The Hartree–Fock weight in AlSe⁻, from energy moments

AlSe⁻ has a bond of 2.25 Å, with z pointing from Al to Se. Ĥ is the Coulomb Hamiltonian of 10 electrons (38 more are frozen) in 8 orbitals: 10σ² 11σ² 5π⁴ 12σ² of Hartree–Fock (RHF) in aug-cc-pVDZ, and the 3 virtual combinations closest to the STO-3G space. Its rounded integrals define a finite-basis problem, not the continuum one. Energies are in mEh, with totals counted from E(RHF) = −2641.821 Eh. The Fock levels are 10σ −632 (90% on Se), 11σ −253, 5π −129 (90% on Se), 12σ −103 (65% on Al), 6π 380 (90% on Al) and 13σ 601 (71% on Al). Percentages are uncertified weights of orbitals on atoms and, below, of vectors in excitations i → a of the RHF determinant (only the largest are listed).

ψ is the lowest of 328 ¹A₁ states (in C₂v), with energy E₀. Bound w = |⟨Φ|ψ⟩|², for the RHF determinant Φ, from its Lanczos coefficients a_k (diagonal) and b_k, which encode its energy moments, and a sharp floor under the second level. Bounds are rounded outwards. Widths are taken from the printed bounds; other table entries, intermediate steps and diagnostics use unrounded values.

As exceptions, (V/D)², the share of the variance and the share of the slack come from the printed numbers.

The second ¹A₁ level (92% 5π → 6π), rounded down, is β = 226. A verified Cholesky factorization of Ĥ − β plus a rank-one term proves that only ψ lies below it (this step needs the whole matrix, and is not timed below). So w is Φ's whole weight below 226. These are the heaviest excitations in ψ, each with the norm V and mean energy D of its part of ĤΦ, and the first-order weight (V/D)² (all uncertified):
excitation | coupling V | energy D | (V/D)² | weight in ψ
11σ 12σ → 6π² | 55 | 781 | 0.0050 | 0.0065
5π² → 6π² | 66 | 915 | 0.0052 | 0.0060
5π 12σ → 6π 13σ | 68 | 869 | 0.0061 | 0.0051
11σ² → 6π² | 60 | 902 | 0.0044 | 0.0048
12σ² → 6π² | 41 | 565 | 0.0053 | 0.0038

Their V² make up 58% of the variance, b₁² = 172.91². With a₁ = 0, Cantelli's inequality gives w ≥ 226²/(226² + 172.91²) ≈ 0.630. Next, a₂ = 1099.83, so the Ritz values are 549.915 ∓ √(549.915² + 172.91²) = −26.54 and 1126.37. As E₀ is below the first, averaging (Ĥ − 1126.37)² in Φ gives w ≤ (172.91² + 1126.37²)/1152.91² ≈ 0.977 (Gauss). For the other side, the pivots of the Lanczos matrix minus β start from d₁ = −226, with d₂ = 1099.83 − 226 + 172.91²/226 = 1006.1. Closing the chain with a* = β + b₂²/d₂ = 226 + 528.02²/1006.1 = 503.1 makes β an eigenvalue, with the levels −46.7, 226 and 1423.7 (Gauss–Radau) and the lowest eigenvector (1, −0.2704, 0.2596). No spectrum with these moments has less weight below β (Chebyshev–Markov–Stieltjes), so w ≥ 1/(1 + 0.2704² + 0.2596²) ≈ 0.876.

Repeating this for 10 steps (0.8 ms to find a_k and b_k), the lowest levels also enclose E₀ (Lehmann, Ritz). The last column uses the uncertified w = 0.96210:
k | a_k | b_k | d_k | a* | E₀ ≥ | E₀ ≤ | w ≥ | w ≤ | width/(1 − w)
1 | 0 | 173 | −226 | 94 | −132.3 | 0 | 0.630 | 1 | 9.8
2 | 1100 | 528 | 1006 | 503 | −46.8 | −26.5 | 0.876 | 0.977 | 2.7
3 | 2005 | 970 | 1502 | 853 | −35.2 | −30.1 | 0.936 | 0.969 | 0.87
4 | 2716 | 1372 | 1864 | 1236 | −32.7 | −30.9 | 0.953 | 0.966 | 0.34
5 | 3149 | 1578 | 1913 | 1528 | −31.90 | −31.24 | 0.9586 | 0.9643 | 0.15
6 | 3476 | 1704 | 1948 | 1716 | −31.66 | −31.37 | 0.9607 | 0.9635 | 0.074
7 | 3494 | 1797 | 1778 | 2043 | −31.58 | −31.44 | 0.9614 | 0.9630 | 0.042
8 | 3169 | 1082 | 1126 | 1265 | −31.547 | −31.496 | 0.96184 | 0.96250 | 0.017
9 | 2052 | 995 | 786 | 1486 | −31.538 | −31.518 | 0.96194 | 0.96223 | 0.0077
10 | 3317 | 1620 | 1832 | 1660 | −31.5332 | −31.5248 | 0.96201 | 0.96215 | 0.0037

At k = 3, 79% of the slack is in the lower bound, whose spectrum puts 0.042 at 226. The true second level has no weight, and the heaviest excited levels have 0.0046 at 581 (76% 11σ → 13σ), 0.010 at 683 (56% 11σ 12σ → 6π²) and 0.0045 at 959 (48% 12σ² → 13σ²), uncertified. Lowering β to 97 or 20 would leave w ≥ 0.867 or 0.579. Knowing E₀ = −31.53 would give Eckart's w ≥ 226/257.53 ≈ 0.877, and Gordon's w ≤ 1/(1 + (31.53/172.91)²) ≈ 0.968, and then [0.950, 0.965] at k = 2, [0.9592, 0.9631] at k = 3 and [0.9611, 0.9626] at k = 4.

Varying Al–Se, with new orbitals each time:
Al–Se | b₁ | a₂ | b₂ | β | w ≥ (Cantelli) | w at k = 2 | w later | heaviest excitation
2.00 Å | 177 | 1232 | 566 | 267 | 0.695 | [0.904, 0.981] | [0.9654, 0.9694] at k = 5 | 0.74% 5π² → 6π²
2.25 Å | 173 | 1100 | 528 | 226 | 0.630 | [0.876, 0.977] | [0.9607, 0.9635] at k = 6 | 0.65% 11σ 12σ → 6π²
2.60 Å | 168 | 934 | 470 | 179 | 0.532 | [0.830, 0.971] | [0.9505, 0.9551] at k = 6 | 1.1% 11σ² → 6π²
3.00 Å | 163 | 800 | 407 | 136 | 0.409 | [0.772, 0.963] | [0.9392, 0.9420] at k = 8 | 1.9% 11σ² → 6π²
3.60 Å | 161 | 676 | 336 | 92 | 0.246 | [0.687, 0.952] | [0.9155, 0.9191] at k = 9 | 3.2% 12σ² → 13σ²

So w falls at each step from 2.00 Å to 3.60 Å.